A particle in an undecomino with three partitions

· A · · · ·
B C D E · ·
F G H I J K

A to K are unit squares. Walls of zero thickness stand between C and G, between E and I and between F and G. Bound the lowest eigenvalue λ of the continuum −∇² in the lettered region, with ψ = 0 on its walls. Where is the coarse lower bound's slack?

Bounds are rounded outwards (lower ones down, upper ones up). Gaps come from the printed bounds.

Enlarging the region lowers λ, so the enclosing 6×3 box gives λ ≥ π²(1/36 + 1/9) ≥ 1.370. Rounding it into a disc of the same area 11 also lowers it (Faber–Krahn), so λ ≥ 2.4048²π/11 ≥ 1.651. Along a wall-to-wall chord of length ℓ, the kinetic energy is at least π²/ℓ² per unit probability. Summed over the axis-parallel chords through a point, 1/ℓ² is 1/25 + 1/4 = 29/100 in H; 1/16 + 1/4 = 5/16 in B, C and D; 1/25 + 1 = 26/25 in G, I, J and K; 1/16 + 1 = 17/16 in E; 1/4 + 1 = 5/4 in A and F. So λ ≥ 29π²/100 ≥ 2.862.

The inscribed 5×1 rectangle GHIJK gives λ ≤ 26π²/25 ≤ 10.27. A better trial state mixes the normalized ground states of four rectangles, each extended by zero: u₁ on GHIJK (5×1, level 10.27), u₂ on BCDE (4×1, level 10.49), u₃ on AC (1×2, level 12.34) and u₄ on DH (1×2, level 12.34). Where they overlap, (∫uᵢuⱼ, ∫∇uᵢ·∇uⱼ) is (0.273, 0.785) for u₁u₄; (0.347, 1.08) for u₂u₃ and u₂u₄. These are rounded to the safe side, and ψ = 5u₁ + 10u₂ + 5u₃ + 7u₄ has ∫ψ² ≥ 301.39 and ∫|∇ψ|² ≤ 2533.06, so λ ≤ 8.405.

Hersch's method gives each shared edge its own number p, and adds p∫ψ² over that edge to the energy on one side and −p∫ψ² on the other, which changes nothing in total. Each square then separates into intervals with these Robin coefficients at their ends (∞ at walls), and λ is at least the lowest square's level. The table gives each interval's two coefficients and its ground state, with rounded constants and coordinates measured within the square, and adds up the exact levels, each rounded down.

square | x ends: ground state | y ends: ground state | level ≥
A | (∞, ∞): sin(πx) | (−2.2, ∞): sinh(2.14(1−y)) | 9.86 − 4.58 = 5.28
B | (∞, −1.1): sinh(0.553x) | (2.2, ∞): sin(2.33(1−y)) | −0.31 + 5.41 = 5.10
C | (1.1, −0.7): sinh(0.572x + 0.58) | (∞, 2.2): sin(2.33y) | −0.33 + 5.41 = 5.08
D | (0.7, 2.2): sin(1.44(1−x) + 0.58) | (0.3, ∞): sin(1.74(1−y)) | 2.08 + 3.03 = 5.11
E | (−2.2, ∞): sinh(2.14(1−x)) | (∞, ∞): sin(πy) | −4.58 + 9.86 = 5.28
F | (∞, ∞): sin(πx) | (∞, −2.2): sinh(2.14y) | 9.86 − 4.58 = 5.28
G | (∞, −2.2): sinh(2.14x) | (∞, ∞): sin(πy) | −4.58 + 9.86 = 5.28
H | (2.2, 2.2): cos(1.78x − 0.89) | (∞, −0.3): sin(1.35y) | 3.17 + 1.82 = 4.99
I | (−2.2, 2.2): exp(−2.2x) | (∞, ∞): sin(πy) | −4.84 + 9.86 = 5.02
J | (−2.2, 2.2): exp(−2.2x) | (∞, ∞): sin(πy) | −4.84 + 9.86 = 5.02
K | (−2.2, ∞): sinh(2.14(1−x)) | (∞, ∞): sin(πy) | −4.58 + 9.86 = 5.28

Hence λ ≥ 4.99, set by H. Subdividing tightens this. Each row below uses the optimal p on its grid for the lower bound, and Rayleigh–Ritz with piecewise biquadratic functions for the upper one. Graded parts grow as 1:3:5:… from both ends.

parts per side | numbers p | functions | lower | upper | gap/upper | time
1 | 10 | 21 | 5.09 | 6.87 | 26% | 5 ms
2 equal | 64 | 129 | 5.47 | 6.65 | 18% | 10 ms
4 equal | 304 | 609 | 5.85 | 6.51 | 10% | 30 ms
8 equal | 1312 | 2625 | 6.08 | 6.44 | 5.6% | 0.1 s
8 graded | 1312 | 2625 | 6.23 | 6.39 | 2.5% | 0.1 s
16 graded | 5440 | 10881 | 6.321 | 6.368 | 0.74% | 0.4 s

The certificate's 4.99 closes 61% of the gap between the chords' 2.862 and the upper bound 6.368.

With undivided squares, the best p makes all 11 levels equal, and their Lagrange multipliers act as probabilities. On the best trial state the 11 inequalities have a total slack of 6.368 − 5.09 ≈ 1.3. The shares, uncertified, are:

square | multiplier | trial probability | slack
D | 36.6% | 39.0% | 36.5%
H | 29.5% | 32.0% | 25.7%
C | 18.6% | 15.6% | 21.0%
I | 3.5% | 3.3% | 4.2%
E | 2.9% | 3.2% | 4.1%
G | 3.1% | 2.9% | 4.5%
A | 3.3% | 1.9% | 1.1%
B | 2.1% | 1.8% | 2.7%
the other three together | 0.4% | 0.3% | 0.2%